Stark shift of fluoroacetonitrile at 5 kV/cm

Treat fluoroacetonitrile (SMILES N#CCF) as a rigid rotor with principal axes a, b and c, ignoring nuclear spin. Its calculated dipole (B3LYP/def2-SVPD) is 2.11 D along the a axis and 2.49 D along the b axis. With no angular momentum about the field, a state is a function of the field's direction n = (x, y, z) in the frame (a, b, c). In GHz, with its rounded rotational constants, a coupling of 0.5034 per D·kV/cm and L = −i n×∇ on the unit sphere,

H = 36.6 L_x² + 4.76 L_y² + 4.33 L_z² − 5.31x − 6.27y.

Bound its lowest eigenvalue E, and how well 5 kV/cm orients the dipole. All claims are about this model, not about experiment.

Bounds, including derived ones and any figure marked "at least", are rounded outwards (lower ones down, upper ones up), and the field term's minimum is rounded down. Gaps and percentages come from the printed bounds.

The field term alone gives E ≥ −8.21639. To use the kinetic energy, take Barta's bound E ≥ min Hψ/ψ with ψ = exp(k·n). The linear part of this local energy is (9.09k_x − 5.31)x + (40.93k_y − 6.27)y, when k_z = 0, and the rest is −36.6(n×k)_x² − 4.76(n×k)_y² − 4.33(n×k)_z². Cancelling the linear part, with k ≈ (0.584, 0.153, 0), proves E ≥ −2.49. The better choice k = (0.44, 0.14, 0) has

Hψ/ψ ≈ −1.3104x − 0.5398y − 0.0849x² + 0.5335xy − 0.8383y² − 1.6389z².

Add 1.639(x² + y² + z² − 1), which is zero, and complete the squares:

1.554(x + 0.1716y − 0.4216)² + 0.7549(y − 0.2086)² + 0.000104z² − 1.9481.

Done in exact fractions, this gives E ≥ −1.949.

From above, k = (0.53, 0.15, 0) has |⟨n⟩| = coth 2|k| − 1/(2|k|) = 0.3405645, with |k| = 0.5508176, and energy (0.3405645/0.5508176)(4.545·0.53² + 20.465·0.15² − 5.31·0.53 − 6.27·0.15). Hence E ≤ −1.2474.

For a convergent ladder, keep the spherical harmonics up to J, and within the rest replace the field term by its minimum, about −8.21639. That lowers H and leaves only shell J + 1 coupled; higher shells lie above 4.33(J + 2)(J + 3) − 8.21639. At J = 0 the coupled levels solve E = −5.31²/[3(0.874 − E)] − 6.27²/[3(32.714 − E)], the rest of shell 1 lies at 33.144, and the bound is the least of all these.

J | lower | Ritz (upper) | gap/|E| | time
0 | −2.9 | 0 | 231% | 4 ms
1 | −1.264 | −1.222 | 3.3% | 5 ms
2 | −1.25476 | −1.25458 | 0.014% | 7 ms
3 | −1.2547376 | −1.2547373 | 2.4×10⁻⁵% | 7 ms
4 | −1.2547376 | −1.2547375 | 8.0×10⁻⁶% | 8 ms

So the exponentials miss E by 55% from below and 0.58% from above, and the ladder passes them at J = 1 and J = 2. Second-order perturbation theory, −(5.31²/9.09 + 6.27²/40.93)/3 = −1.3541, is too low by at least 0.099. Harmonic libration about the field, with quanta 8.435 and 19.57, gives half their sum less 8.21639, or 5.786, too high by at least 7.0. Taken alone, the dipole along a gives [−0.96071, −0.96070] and the dipole along b gives [−0.31883, −0.31882]; their sum is too low by at least 0.024.

E is concave in the field, and its slope against the relative field is −√(5.31² + 6.27²)⟨cos⟩, for the angle between dipole and field. At 4.95 and 5.05 kV/cm it is at least −1.23141 and −1.27825, against at most −1.25473 midway. So (−1.23141 + 1.25473)/0.01 ≤ √(5.31² + 6.27²)⟨cos⟩ ≤ (−1.25473 + 1.27825)/0.01, and for fluoroacetonitrile ⟨cos⟩ lies in [0.2838, 0.2863]. The last Ritz state has ⟨n⟩ = (0.331, 0.094, 0), uncertified, for a dipole along (0.646, 0.763, 0). The next eigenvalue of this H, 9.09 above E without a field, lies in [9.445726, 9.445727] by the last row's matrices, which is 10.7004 to 10.7005 above it.

Gaps and ratios use the printed bounds unless stated. Intermediate decimals and uncertified values are each rounded from full precision, but the libration estimate uses the printed ones. The comparisons with E use the table's best bounds, which are tighter than the worked exponentials'.